A Delsarte–Yudin test of orthogonal simplices with 3 and 6 vertices as a ground state of 1/r² on S⁶

N = 9 classical particles lie on the unit sphere in ℝ⁷, and r is the chord between two. The energy E sums 1/r² over all 36 pairs, and E₀ is its minimum. The candidate is the vertices of regular simplices of 3 and 6 points, centred at 0 in mutually orthogonal subspaces.

Bounds are rounded outwards (lower ones down, upper ones up). Unlike other decimals, differences from a bound (also as percentages) use its printed value.

The simplices contain 3 pairs with inner product −1/2 and 15 pairs with inner product −1/5, and the other 18 pairs are orthogonal.

With t = x·y = 1 − r²/2, a pair has f(t) = 1/(2 − 2t). The zonal polynomials of S⁶ are P₁ = t, P₂ = (7t² − 1)/6, P₃ = (3t³ − t)/2, P₄ = (33t⁴ − 18t² + 1)/16, P₅ = (143t⁵ − 110t³ + 15t)/48, … Decimals are calculated from unrounded values, and then rounded.
t | partners n (mean) | f | P₂ | P₃ | P₄ | P₅
−1/2 | 2/3 | 1/3 | 1/8 | 1/16 | −23/256 | 19/512
−1/5 | 10/3 | 5/12 | −3/25 | 11/125 | 13/625 | −141/3125
0 | 4 | 1/2 | −1/6 | 0 | 1/16 | 0
So E/N = ½ Σ n f = 65/36. The candidate's structure factors S_k = 1 + Σ n P_k are S₁ = 0, S₂ = 1/60, S₃ = 267/200, S₄ = 20151/16000, S₅ = 419683/480000, so it's a 1-design. Any configuration's S_k are sums of squares, and for h = Σ c_k P_k,
2E/N = 9c₀ − h(1) + Σ n (f − h) + Σ_(k≥1) c_k S_k.
A bound needs h ≤ f and c₁, c₂, … ≥ 0.

Interpolating f at its own −1/2, −1/2, −1/5, −1/5, 0, 0 gives Newton coefficients 1/3, 2/9, 5/27, 25/162, 25/162, 25/162, and h = 2671/4536 + (14591/21384) P₁ + (4993/8316) P₂ + (5017/12636) P₃ + (160/891) P₄ + (200/3861) P₅. It proves E₀/N ≥ 1.3998, and misses the candidate by (c₂S₂ + c₃S₃ + c₄S₄ + c₅S₅)/2 ≈ 0.406.

In an ideal 2-design, the 8 partners would have Σt = −1, Σt² = 2/7. Radau quadrature puts them at −1 and the root of 49t + 5, with weights 0.2, 7.8. The divided differences of f at −1, −5/49, −5/49 are
order 0: 1/4, 49/108, 49/108
order 1: 49/216, 2401/5832
order 2: 2401/11664
Newton's products expand as
t + 1 = 1 + P₁
(t + 1)(t + 5/49) = 12/49 + (54/49) P₁ + (6/7) P₂
So h = 1025/1944 + (49/108) P₁ + (343/1944) P₂. The slack f − h = (2401/11664)(t + 1)(t + 5/49)²/(1 − t) is nonnegative on [−1, 1). Hence E₀/N ≥ (9c₀ − h(1))/2 = (9 × 1025/1944 − 125/108)/2, and
1.7939 ≤ E₀/N ≤ 1.8056.

These bounds differ by 0.0117, which is 1.7% of the 0.694 saved over random positions. Of the slack, 31.3% comes from t = −1/2, 19.0% from t = −1/5, 37.0% from t = 0 and 12.7% from S₂. The best of 100 numerical descents has the candidate's energy, to 0.01% of the gap, so its optimality is left open here.

Lower degrees give 1.777 (degree 1, contacts at −0.125).